Building Bazley's bound for ¹A₁, ³A₁ and ³B₂ in He₂H³⁺ (isosceles triangle with apex angle 30°, R = 1.25 bohr)

Two electrons move in the continuum around fixed nuclei: He(1) and He(2) are each a distance R from H, at an angle of 30°, where R = 1.25. In atomic units Ĥ = h₁ + h₂ + 1/r₁₂, with h = −∇²/2 − 2/r_He(1) − 1/r_H − 2/r_He(2). Energies omit the nuclear repulsion, 4/0.647 + 2·2/1.25 ≈ 9.382. The point group is C2v, with He(1) at (0, 0.32, −0.24), H at (0, 0, 0.97) and He(2) at (0, −0.32, −0.24). In each of the sectors ¹A₁ (totally symmetric), ³A₁ and ³B₂ (transforming like y), the levels are E₀ ≤ E₁ ≤ …, with each multiplet counted once. Which configurations carry the lower bound on E₀?

Bounds are rounded outwards (lower ones down, upper ones up). Gaps and percentages come from the printed numbers.

The states of h below −0.6 are counted by the eigenvalues above 1 of its Birman–Schwinger kernel. Expanding that in 1950 Sturmians, with a bound on the rest, shows that eigenvalue number 31 is at most 0.932, so there are only 30: 13×a₁ + 7×b₂ + 7×b₁ + 3×a₂. Gaussian orbitals |i⟩ approximate those, and 3×b₂ + 4×a₁ + 2×b₁ + a₂ more, marked °, allow for correlation. Bounds on their residuals prove h ≥ Σ eᵢ|i⟩⟨i| − 0.6(1 − P), where P projects on all 40. These are the main ones used below, with their radius about the centre of charge, their mean inverse distance from each kind of centre (which shows where they sit) and their e:

orbital | √⟨r²⟩ | ⟨1/r_He(1)⟩ | ⟨1/r_H⟩ | e
1a₁ | 0.669 | 2.13 | 0.86 | −6.132
1b₂ | 1.10 | 1.40 | 0.73 | −3.108
2a₁ | 1.25 | 0.93 | 1.44 | −2.995
3a₁ | 1.9 | 0.79 | 0.52 | −2.128
2b₂ | 2.3 | 0.60 | 0.59 | −1.468
5a₁ | 2.6 | 0.51 | 0.51 | −1.333
3b₂ | 2.7 | 0.54 | 0.41 | −1.332
6a₁ | 2.7 | 0.48 | 0.52 | −1.316
7a₁ | 3.7 | 0.40 | 0.31 | −1.067
4b₂ | 4.5 | 0.33 | 0.33 | −0.815
12a₁ | 5.1 | 0.28 | 0.30 | −0.748
13a₁ | 6.2 | 0.25 | 0.20 | −0.639
8b₂° | 3.2 | 0.83 | 0.49 | −0.337
15a₁° | 2.5 | 1.03 | 1.00 | −0.120
17a₁° | 2.4 | 1.50 | 0.62 | 0.146
10b₂° | 1.1 | 2.48 | 0.80 | 2.229

Without repulsion a configuration has its bare energy, the sum of its e. A state with an electron outside P is only known to lie above −6.132 − 0.6 = −6.732, a ceiling on every bound from these orbitals. Bazley's projection restores part of the repulsion: by Cauchy–Schwarz, 1/r₁₂ is at least the operator that is (Q r₁₂ Q)⁻¹ on a set Q of configurations and 0 elsewhere, so that replacement lowers every level. A bound is set either by an eigenvalue of the matrix inside Q or by something left outside. Q starts from the lowest configuration. Each later step adds the lowest one outside if that holds the bound down, and otherwise the one that gains most at that step. The first few give a certificate: with their bare energies D on a diagonal and a rounded matrix M ≥ Q r₁₂ Q, completing squares in D + M⁻¹ − x leaves as many negative ones as there are eigenvalues below x. That is done with the exact M⁻¹ and shown rounded, without terms under 0.0005, and rounding M and x can leave it a little below the table's row for the same configurations. The conclusions use each table's last row, and not these short certificates.

¹A₁ has 17·18/2 (a₁⊗a₁) + 10·11/2 (b₂⊗b₂) + 9·10/2 (b₁⊗b₁) + 4·5/2 (a₂⊗a₂) = 263 configurations. From above, 256 correlated Gaussians give −10.7562, which leaves 1.5078 to recover from bare (1a₁)².

added to Q | its bare energy | bound set by | E₀ ≥ | recovered
(1a₁)² | −6.132 − 6.132 = −12.264 | Q's matrix | −11.045 | 80.8%
1a₁ 3a₁ | −6.132 − 2.128 = −8.260 | Q's matrix | −11.014 | 82.9%
1a₁ 17a₁° | −6.132 + 0.146 = −5.986 | Q's matrix | −10.993 | 84.3%
1a₁ 7a₁ | −6.132 − 1.067 = −7.199 | Q's matrix | −10.978 | 85.3%
1a₁ 13a₁ | −6.132 − 0.639 = −6.771 | Q's matrix | −10.962 | 86.4%
(1b₂)² | −3.108 − 3.108 = −6.216 | Q's matrix | −10.949 | 87.2%
1a₁ 2a₁ | −6.132 − 2.995 = −9.127 | Q's matrix | −10.941 | 87.7%
all 263 |  | Q's matrix | −10.847 | 94.0%

For the first three, with x = −10.995:

rows of M | rows of M⁻¹, to four decimals | diagonal of D + M⁻¹ − x
0.821  −0.210  −0.131 | 1.2816  0.1724  0.1223 | 0.0126
−0.210  1.756  −0.274 | 0.1724  0.6068  0.1074 | 3.3418
−0.131  −0.274  1.759 | 0.1223  0.1074  0.5943 | 5.6033

The quadratic form is about 5.603(v₃ + 0.022v₁ + 0.019v₂)² + 3.340(v₂ + 0.051v₁)² + 0.0013v₁². Outside Q nothing is below 1a₁ 2a₁ at −9.127, so E₀ ≥ −10.995, against the table's −10.993.

³A₁ has 17·16/2 (a₁⊗a₁) + 10·9/2 (b₂⊗b₂) + 9·8/2 (b₁⊗b₁) + 4·3/2 (a₂⊗a₂) = 223 configurations. From above, 256 correlated Gaussians give −8.3621, which leaves 0.7649 to recover from bare 1a₁ 2a₁.

added to Q | its bare energy | bound set by | E₀ ≥ | recovered
1a₁ 2a₁ | −6.132 − 2.995 = −9.127 | Q's matrix | −8.444 | 89.3%
2a₁ 3a₁ | −2.995 − 2.128 = −5.123 | Q's matrix | −8.435 | 90.5%
1a₁ 6a₁ | −6.132 − 1.316 = −7.448 | Q's matrix | −8.428 | 91.4%
1a₁ 15a₁° | −6.132 − 0.120 = −6.252 | Q's matrix | −8.422 | 92.2%
1a₁ 5a₁ | −6.132 − 1.333 = −7.465 | Q's matrix | −8.416 | 93.0%
1a₁ 12a₁ | −6.132 − 0.748 = −6.880 | Q's matrix | −8.411 | 93.6%
2a₁ 17a₁° | −2.995 + 0.146 = −2.849 | Q's matrix | −8.408 | 94.0%
all 223 |  | Q's matrix | −8.376 | 98.2%

For the first three, with x = −8.429:

rows of M | rows of M⁻¹, to four decimals | diagonal of D + M⁻¹ − x
1.463  −0.224  −0.234 | 0.7033  0.0656  0.0607 | 0.0053
−0.224  2.343  0.062 | 0.0656  0.4332  −0.0043 | 3.7392
−0.234  0.062  2.646 | 0.0607  −0.0043  0.3834 | 1.3644

The quadratic form is about 3.739(v₂ + 0.018v₁ − 0.001v₃)² + 1.364(v₃ + 0.045v₁)² + 0.0014v₁². Outside Q nothing is below 1a₁ 3a₁ at −8.260, so E₀ ≥ −8.429, against the table's −8.428.

³B₂ has 17·10 (a₁⊗b₂) + 9·4 (b₁⊗a₂) = 206 configurations. From above, 256 correlated Gaussians give −8.3612, which leaves 0.8788 to recover from bare 1a₁ 1b₂.

added to Q | its bare energy | bound set by | E₀ ≥ | recovered
1a₁ 1b₂ | −6.132 − 3.108 = −9.240 | Q's matrix | −8.464 | 88.3%
1b₂ 3a₁ | −3.108 − 2.128 = −5.236 | Q's matrix | −8.453 | 89.6%
1a₁ 2b₂ | −6.132 − 1.468 = −7.600 | Q's matrix | −8.446 | 90.4%
1a₁ 3b₂ | −6.132 − 1.332 = −7.464 | Q's matrix | −8.440 | 91.0%
1a₁ 8b₂° | −6.132 − 0.337 = −6.469 | Q's matrix | −8.436 | 91.5%
1a₁ 10b₂° | −6.132 + 2.229 = −3.903 | Q's matrix | −8.431 | 92.1%
1a₁ 4b₂ | −6.132 − 0.815 = −6.947 | Q's matrix | −8.427 | 92.5%
all 206 |  | Q's matrix | −8.379 | 98.0%

For the first three, with x = −8.447:

rows of M | rows of M⁻¹, to four decimals | diagonal of D + M⁻¹ − x
1.290  −0.212  −0.204 | 0.7993  0.0802  0.0690 | 0.0063
−0.212  2.057  0.066 | 0.0802  0.4946  −0.0071 | 3.7056
−0.204  0.066  2.288 | 0.0690  −0.0071  0.4434 | 1.2904

The quadratic form is about 3.706(v₂ + 0.022v₁ − 0.002v₃)² + 1.290(v₃ + 0.054v₁)² + 0.0008v₁². Outside Q nothing is below 1a₁ 3b₂ at −7.464, so E₀ ≥ −8.447, against the table's −8.446.

Taking out of the full Q every configuration with an orbital of one symmetry lowers the bounds by:

orbitals | ¹A₁ | ³A₁ | ³B₂
a₁ | 1.417 (to bare (1a₁)²) | 0.751 (to bare 1a₁ 2a₁) | 0.861 (to bare 1a₁ 1b₂)
b₂ | 0.050 | 0.006 | 0.861 (to bare 1a₁ 1b₂)
b₁ | 0.020 | 0.004 | 0.004
a₂ | 0.002 | under 0.001 | 0.004

The full bounds took 38 s. In the vector that attains each (uncertified), the slack comes from the projected repulsion and from replacing h by e. Those two parts reach from the unrounded bound up to that vector's own true energy, and so need not add up to the gap to the Gaussians' upper bound. That gap is also given relative to the ionization energy (the ion's ground energy, from a separate trial function, less this level's upper bound: −6.129 + 10.756 = 4.627 for ¹A₁, −6.129 + 8.362 = 2.233 for ³A₁, −6.129 + 8.361 = 2.232 for ³B₂).

sector | leading weights | true − projected repulsion | ⟨h₁ + h₂⟩ − bare | gap
¹A₁ | (1a₁)² 0.987, 1a₁ 3a₁ 0.0051, 1a₁ 2a₁ 0.0024 | 1.4473 − 1.3549 = 0.0924 | 0.0090 | 0.0908 (2.0%)
³A₁ | 1a₁ 2a₁ 0.985, 1a₁ 6a₁ 0.0038, 1a₁ 5a₁ 0.0031 | 0.7325 − 0.7229 = 0.0096 | 0.0069 | 0.0139 (0.62%)
³B₂ | 1a₁ 1b₂ 0.985, 1a₁ 2b₂ 0.0055, 1a₁ 3b₂ 0.0042 | 0.8410 − 0.8284 = 0.0126 | 0.0064 | 0.0178 (0.80%)